N-representability conditions beyond T1 and T2: 6 electrons in 6 orbitals of CaSe at 3.65 Å

CaSe, with its nuclei 3.65 Å apart along z. We keep 6 electrons in 6 atom-centred combinations of RHF/def2-TZVP orbitals, and freeze the other 48. They are 1 = s(Ca), 2 = p(Se→Ca), 3 = px(Se), 4 = py(Se), 5 = px(Ca), 6 = py(Ca).

H = Σ h_pq E_pq + ½ Σ (pq|rs)(E_pq E_rs − δ_qr E_ps), where E_pq = a_p†a_q + b_p†b_q, and a and b annihilate up and down electrons. Our bounds are for this finite model, defined by these rounded integrals, with h_pq = h_qp, (pq|rs) = (qp|rs) = (rs|pq) and all others zero. All energies are in millihartree.
h11 = −1018, h22 = −1836, h33 = −1785, h44 = −1785, h55 = −826, h66 = −826, h12 = −28, h35 = −27, h46 = −27
(11|11) = 229, (11|22) = 159, (11|33) = 148, (11|44) = 148, (11|55) = 204, (11|66) = 204, (22|22) = 432, (22|33) = 371, (22|44) = 371, (22|55) = 132, (22|66) = 132, (33|33) = 406, (33|44) = 360, (33|55) = 129, (33|66) = 127, (44|44) = 406, (44|55) = 127, (44|66) = 129, (55|55) = 205, (55|66) = 180, (66|66) = 205
(12|12) = 3, (13|13) = 1, (14|14) = 1, (15|15) = 44, (16|16) = 44, (23|23) = 25, (24|24) = 25, (34|34) = 23, (35|35) = 1, (46|46) = 1, (56|56) = 12
(11|12) = 6, (22|12) = −5, (22|35) = 3, (22|46) = 3, (33|12) = −6, (33|35) = 2, (33|46) = 2, (44|12) = −6, (44|35) = 2, (44|46) = 2, (55|12) = 3, (55|35) = −1, (55|46) = −1, (66|12) = 3, (66|35) = −1, (66|46) = −1
(12|35) = 1, (12|46) = 1, (13|15) = 1, (14|16) = 1, (15|23) = 3, (15|25) = −1, (16|24) = 3, (16|26) = −1, (34|56) = 1, (35|46) = 1

We want a narrow window on the energy E of the lowest singlet. What should we reach for if even the three-index conditions T1 and T2 aren't enough? The variational 2-RDM (two-electron reduced density matrix) lower bound, or bootstrap, is a semidefinite program. Its unknowns are the one- and two-body moments (expectation values), and it minimizes ⟨H⟩ under conditions that the true state meets. The moments that it finds, the minimizer, need not be those of any state. They can be taken real, and averaged over spin rotations and the changes of orbitals' signs that leave H unchanged. We start with the sum rules ⟨N⟩ = 6, ⟨E_pq N⟩ = 6⟨E_pq⟩ and ⟨S²⟩ = 0, and with ⟨O†O⟩ ≥ 0 for every O that removes two electrons (the P condition), adds two (Q) or moves one (G). Once we have added the three-index conditions, we set a target for the gap. At each step we try several further conditions, and keep the cheapest that meets the target, or else the cheapest that gains at least nine tenths as much as the best.

For orbital 1, say, n1 = E11, m1 = 2 − n1, q1 = n1 − 1, S1 is its spin, and z1 and s1 project on zero and single occupation. A configuration lists the number of electrons in each orbital. The upper bound comes from a trial state, here the lowest singlet eigenvector, at −5685.737. Its main configurations, with their weights rounded down, are 112200 48.6%, 202200 22.0%, 111210 9.0%, 112101 9.0%, 022200 2.5%, 021210 2.2%. Numbers are computed in floating point unless they are called proved. Proved bounds are rounded outwards. Unproved energies and gains can be off by 1 in their last digit, as we round them so that they add up. Working uses the printed numbers, an expectation value given without working uses the unrounded moments, and a 0 may be a small number rounded.

P, Q and G give −5692.872, which leaves a gap of 7.135. We show a few of the moments, rounded, in units of 10⁻⁴. We mostly pick ones that differ a lot from the trial state's, or that a test below depends on.
moment | meaning | trial state | minimizer
q1m3 | excess electrons in s(Ca) times holes in px(Se) | −57 | −345
q2m3 | excess electrons in p(Se→Ca) times holes in px(Se) | 406 | 632
q2m4 | excess electrons in p(Se→Ca) times holes in py(Se) | 406 | 632
S3·S5 | spin correlation of px(Se) and px(Ca) | −844 | −1015
S4·S6 | spin correlation of py(Se) and py(Ca) | −844 | −1015
E51² | a pair from s(Ca) to px(Ca) | −666 | −817
E61² | a pair from s(Ca) to py(Ca) | −666 | −817
Against the trial state, the minimizer changes the terms of H that move no electrons by −11.63. Among the others, it saves most on moving a pair from s(Ca) to px(Ca) (−0.66), then a pair from s(Ca) to py(Ca) (−0.66).

Erdahl's T1 condition is ⟨O†O + OO†⟩ ≥ 0 for any sum O of products of three annihilators. The three-body terms cancel. T2 is like T1, but for products of a creator followed by two annihilators. The negative eigenvalues of the whole T1 matrix, over spin orbitals, add up to −1846 in those units, with most weight on products of the orbitals 115 (9%), 116 (9%), 223 (8%) and 224 (8%). Those of T2 add up to −10574, led by 2†15 (5%), 2†16 (5%), 1†23 (5%) and 1†24 (5%).

To find the numbered tests, we scan thousands of simple inequalities at the minimizer, and pick a few that it breaks, favouring short ones with a large estimated gain. For contrast, we sometimes add one that it meets.

(1) X = m3 + m4 − q2, or 5 less the electrons in p(Se→Ca), px(Se) and py(Se), takes integer values, so X² ≥ X.
⟨X⟩ = ⟨m3 + m4 − q2⟩ = 1711 + 1711 − (−1316) = 4738
⟨X²⟩ = ⟨1 + m3 + m4 − s2 + 2 z3 + 2 z4 − 2 q2m3 − 2 q2m4 + 2 m3m4⟩ = 10000 + 1711 + 1711 − 6926 + 2(108) + 2(108) − 2(632) − 2(632) + 2(56) = 4512
⟨½X(X − 1)⟩ = ½(4512) − ½(4738) = −113, which is impossible. The trial state gives 369.

T2′ extends T2 by letting each of its two squares add its own single annihilators, on any of the same orbitals, to O.
Adding all of T1, which costs 2695, leaves 5.274. Adding all of T2′ as well, which costs 30201, leaves 1.944.

Step 1. Together they give −5687.681, which leaves a gap of 1.944. We set a target of 0.1.
moment | meaning | trial state | minimizer
q1 | excess electrons in s(Ca) | 1644 | 1295
q2 | excess electrons in p(Se→Ca) | −1446 | −1069
S3·S5 | spin correlation of px(Se) and px(Ca) | −844 | −1019
E51E23 | electrons from s(Ca) to px(Ca) and from px(Se) to p(Se→Ca) | −1940 | −2289
E61E24 | electrons from s(Ca) to py(Ca) and from py(Se) to p(Se→Ca) | −1940 | −2289
Against the trial state, the minimizer changes the terms of H that move no electrons by −5.41. Among the others, it saves most on moving two electrons from s(Ca) and px(Se) to p(Se→Ca) and px(Ca) (−0.14), then two electrons from s(Ca) and py(Se) to p(Se→Ca) and py(Ca) (−0.14), then an electron from px(Se) to px(Ca) (−0.07).

(2) X = m3 + m4 − q2, or 5 less the electrons in p(Se→Ca), px(Se) and py(Se), takes integer values, so X² ≥ X.
⟨X⟩ = ⟨m3 + m4 − q2⟩ = 1693 + 1693 − (−1069) = 4455
⟨X²⟩ = ⟨1 + m3 + m4 − s2 + 2 z3 + 2 z4 − 2 q2m3 − 2 q2m4 + 2 m3m4⟩ = 10000 + 1693 + 1693 − 6793 + 2(101) + 2(101) − 2(613) − 2(613) + 2(52) = 4649
⟨½X(X − 1)⟩ = ½(4649) − ½(4455) = 97, so it holds. The trial state gives 369.

We can ask that a few orbitals have a positive reduced density matrix, with only the electron numbers and spins that the other orbitals can complete. Its higher moments are new unknowns, shared with any other condition on those orbitals. Three-positivity is ⟨O†O⟩ ≥ 0 for every O with terms of degree one and three, with the three-body moments as new unknowns.
A condition's cost is its number of Lagrange multipliers: one for an equation or inequality, and r(r + 1)/2 for each spin block with r rows, which makes 2034 for P, Q and G. Its least eigenvalue is that of its matrix at the current minimizer, in the moments' units, with a row for each distinct product of operators. Its gain is the rise in the bound when we add it and solve again. A density matrix has a row for each allowed state. Higher moments are chosen to make the least eigenvalue as large as possible, even where kept conditions share them.
To search for good orbitals for a type and size of condition, we find its least eigenvalue on up to 20 sets, and try those where it is lowest. Other candidates may just take the orbitals of a numbered test.
condition | cost | least eigenvalue | gain
density matrix of {1,3,5} | 105 | −0.07 | 0.001
density matrix of {1,2,3,4} | 860 | −1.4 | 1.409
density matrix of {1,2,4,5} | 860 | −0.99 | 0.517
density matrix of {1,2,5,6} | 860 | −1.4 | 1.388
density matrices of all triples | 2100 | −0.35 | 0.047
three-positivity on {1,2,5,6} | 5732 | −20 | 1.323
three-positivity on {1,2,3,5,6} | 21330 | −24 | 1.691
three-positivity on {1,2,4,5,6} | 21330 | −24 | 1.691
We keep three-positivity on {1,2,3,5,6}, and the gap falls to 0.253.

Step 2.
moment | meaning | trial state | minimizer
m3 | holes in px(Se) | 1429 | 1478
n5 | electrons in px(Ca) | 1330 | 1369
q2 | excess electrons in p(Se→Ca) | −1446 | −1406
E53 | an electron from px(Se) to px(Ca) | 4091 | 4114
E64 | an electron from py(Se) to py(Ca) | 4091 | 4164

The Brillouin conditions are ⟨[H, E_pq]⟩ = 0, which holds in any eigenstate.
condition | cost | least eigenvalue | gain
Brillouin conditions | 15 | – | 0.014
density matrix of {1,4,6} | 105 | −0.08 | 0.028
density matrix of {1,2,4,6} | 860 | −0.07 | 0.085
density matrix of {1,4,5,6} | 860 | −0.07 | 0.173
density matrix of {2,3,4,6} | 860 | −0.06 | 0.096
three-positivity on {1,2,4,6} | 5732 | −1.5 | 0.070
three-positivity on {1,2,3,4,6} | 21330 | −4.8 | 0.219
three-positivity on {1,2,4,5,6} | 21330 | −6.6 | 0.215
We keep the density matrix of {1,4,5,6}, and the gap falls to 0.080.

These two additions cost 22190, and meet the target. Leaving out each addition in turn would lose 1.619 and 0.173. With our additions but without T2′, the gap would be 0.109.

For the conditions that we kept, the Lagrange multipliers write H as a constant plus terms with nonnegative expectation values (a sum-of-squares certificate, too long to print). Rounding them and the trial state, checking in exact arithmetic and rounding the result outwards proves −5685.818 ≤ E ≤ −5685.737.
Evaluating the certificate in the trial state shows where the remaining gap is, rounded so as to add up: 0.012 in P, 0.014 in Q, 0.002 in G, 0.017 in all of T2′, 0.031 in three-positivity on {1,2,3,5,6} and 0.004 in the density matrix of {1,4,5,6}. The other condition has under 0.001.